Be³⁺ in an octant of a ball with a Neumann wall: Temple and Lehmann bounds

In atomic units, H = −½∇² − 4/r acts in the 3D continuum region r < 3, 0 < θ < π/2, 0 < φ < π/2, with ∂ψ/∂r = 0 at r = 3 and ψ = 0 on the flat part of the boundary. Enclose E, the lowest level with the angular factor sin²θ cos θ sin 2φ. Levels are counted within that sector.

Bounds, including intermediate ones, are rounded outwards (lower ones down, upper ones up). Gaps and percentages come from the printed numbers.

If E < ρ ≤ E₂, the second level, then (H − E)(H − ρ) ≥ 0. That gives Temple's E ≥ ⟨H⟩ − variance/(ρ − ⟨H⟩) whenever ⟨H⟩ < ρ. A polynomial with one node whose local energy Hψ/ψ is proved to exceed 1.76 shows that E₂ does too. Rounding down, take ρ = 1.7.

The angular factor is an eigenfunction of the angular Laplacian with eigenvalue −12. Put r = 3x and write the radial function as r³ f(x). On 0 < x < 1,
  Hf = [−x f″ − 8f′ − 24f]/(18x).
The measure is x⁸ dx, and f needs f′(1) = −3f(1). The first three basis functions are
  f₁ = 4 − 3x,  Hf₁ = −4/x + 4
  f₂ = 5x − 4x²,  Hf₂ = −(20/9)/x − 8/3 + (16/3)x
  f₃ = 6x² − 5x³,  Hf₃ = −6 + (1/3)x + (20/3)x²
i, j | ⟨fᵢ, fⱼ⟩ | ⟨fᵢ, Hfⱼ⟩ | ⟨Hfᵢ, Hfⱼ⟩
1, 1 | 97/495 | −4/45 | 4/63
1, 2 | 2/11 | −38/495 | 22/315
2, 2 | 73/429 | −56/891 | 7928/93555
1, 3 | 145/858 | −1/15 | 113/1485
2, 3 | 29/182 | −2/39 | 1339/13365
3, 3 | 41/273 | −115/3003 | 2443/19305

Alone, f₁ has ⟨H⟩ = −44/97 ≈ −0.45361 and variance 0.11825. Subtracting 0.11825/2.1536 ≈ 0.05491 gives E ≥ −0.5086.
The 2×2 secular equation 8235ε² − 13580ε − 8788 = 0 has roots −0.49721 and 2.1463 (rounded up), so E ≤ −0.49721. Lehmann's vector, which maximizes the Temple bound, is near
  f = 2f₁ − f₂ = 8 − 11x + 4x²,
  Hf = −(52/9)/x + 32/3 − (16/3)x,
with ⟨H⟩ = −6448/13131 ≈ −0.49105 and variance 0.02061. Subtracting 0.02061/2.191 ≈ 0.00941 gives E ≥ −0.50046.
The 3×3 secular equation 18495ε³ − 142480ε² + 134589ε + 105196 = 0 has roots −0.49989, 1.7680 and 6.4357 (rounded up), so E ≤ −0.49989. Lehmann's vector is near
  f = 15f₁ − 14f₂ + 4f₃ = 60 − 115x + 80x² − 20x³,
  Hf = −(260/9)/x + 220/3 − (220/3)x + (80/3)x²,
with ⟨H⟩ = −47764/95931 ≈ −0.497900 and variance 0.005125. Subtracting 0.005125/2.198 ≈ 0.002332 gives E ≥ −0.50024.

More polynomials close the gap, which is given relative to Δ = E₂ − E ≈ 2.26:
functions | Ritz upper | Temple with Ritz's vector | Lehmann lower | gap/Δ | seconds
1 | −0.453 | −0.509 | −0.509 | 0.025 | 0.001
2 | −0.4972 | −0.5052 | −0.5004 | 0.0014 | 0.002
3 | −0.49989 | −0.50048 | −0.50023 | 1.5e-4 | 0.003
4 | −0.499997 | −0.500022 | −0.500016 | 8.4e-6 | 0.005
6 | −0.4999999994 | −0.5000000103 | −0.5000000078 | 3.7e-9 | 0.006

At ρ = 1.7, raising the lower bound from −0.50023 to −0.5000000078 closes 68% of the 3-function gap.

The sector's lowest level of H + g/r is concave in g, with slope ⟨1/r⟩. Local-energy bounds put it above −0.458139 at g = 0.1, above −0.541936 at g = −0.1 and below −0.499999 at g = 0. The two chords give 0.41860 ≤ ⟨1/r⟩ ≤ 0.41937.